Width of the first band of the optical lattice −6 cos 2x

An atom on the infinite line has H = −d²/dx² + V with V = −6 cos 2x, of period π, in recoil units. Bound the width of band 1, counting the lowest as 1.

Bounds are rounded outwards (lower ones down, upper ones up). Percentages, and bounds on the width for this V, come from the printed numbers.

V is even, so by Floquet theory gap n lies between the levels aₙ and bₙ that grow out of cos nx and sin nx. Band 1 runs from a₀ to min(a₁, b₁), and bounding all three as below shows that these are a₀ and a₁. Adding the amplitudes gives V ≥ v = −6.

a₀ is the lowest level among 1, cos 2x, cos 4x, …, where
V × 1 = −6 cos 2x
V cos 2x = −3 − 3 cos 4x
V cos 4x = −3 cos 2x − 3 cos 6x
Twice the mean of f(H − E)g, for f and g up to cos 4x, is the matrix

  [−2E, −6, 0]
  [−6, 4 − E, −3]
  [0, −3, 16 − E]

At E = −2.8325 its pivots in Gaussian elimination (exact in sign) are 5.67, 0.478 and −0.00818. As one is negative, min–max gives a₀ < −2.8325. On the omitted waves H − E ≥ q² + v − E, where q ≥ 6 is the wave number. So the Schur complement is at least the matrix minus Σ uuᵀ/(q² + v − E), with u each wave's column of couplings. For the lower bound take E = −2.8348:

omitted | u | denominator
cos 6x | (0, 0, −3) | 36 − 6 + 2.8348 = 32.8348

The entries that change are
(3, 3): 18.8348 − 9/32.8348 ≈ 18.56070

The pivots become 5.67, 0.485 and 0.00957. As none is negative, a₀ ≥ −2.8348.

a₁ is the lowest level among cos x, cos 3x, cos 5x, …, where
V cos x = −3 cos x − 3 cos 3x
V cos 3x = −3 cos x − 3 cos 5x
V cos 5x = −3 cos 3x − 3 cos 7x
Up to cos 5x the matrix is

  [−2 − E, −3, 0]
  [−3, 9 − E, −3]
  [0, −3, 25 − E]

At E = −2.7852 its pivots are 0.785, 0.323 and −0.0655. As one is negative, a₁ < −2.7852. For the lower bound take E = −2.7854:

omitted | u | denominator
cos 7x | (0, 0, −3) | 49 − 6 + 2.7854 = 45.7854

The entries that change are
(3, 3): 27.7854 − 9/45.7854 ≈ 27.58883

The pivots become 0.785, 0.326 and 0.00439. As none is negative, a₁ ≥ −2.7854.

So 0.0471 ≤ a₁ − a₀ ≤ 0.0496. With other numbers of waves in each sector:

waves | a₀ | a₁ | uncertainty/width | time
1 | [−5.4, 0.1] | [−3.5, −1.9] | 1.4×10⁴% | 2 ms
2 | [−2.91, −2.69] | [−2.792, −2.764] | 506% | 2 ms
3 | [−2.8348, −2.8325] | [−2.78540, −2.78524] | 5.0% | 2 ms
4 | [−2.8343926, −2.8343854] | [−2.78537973, −2.78537942] | 0.015% | 2 ms
5 | [−2.83439190, −2.83439188] | [−2.78537970, −2.78537969] | 6.1×10⁻⁵% | 1 ms

The width therefore lies in [0.04901218, 0.04901221], about 4.9% of the free value 1 − 0.

A band's Wannier function is centred on x = 0 if its two edges have the same parity, and on π/2 otherwise (Kohn, Zak). Certified with up to 24 waves, and rounded outwards:

band | bottom | top | centre
1 | a₀ ≥ −2.835 | a₁ ≤ −2.785 | 0
2 | b₁ ≥ 2.519 | b₂ ≤ 3.277 | 0
3 | a₂ ≥ 6.045 | a₃ ≤ 9.224 | 0

Changing one amplitude:

amplitude of cos 2x | width of band 1
−1.5 | [0.451, 0.452]
−3 | [0.203, 0.204]
−6 | [0.0490, 0.0491]
−12 | [0.00491, 0.00492]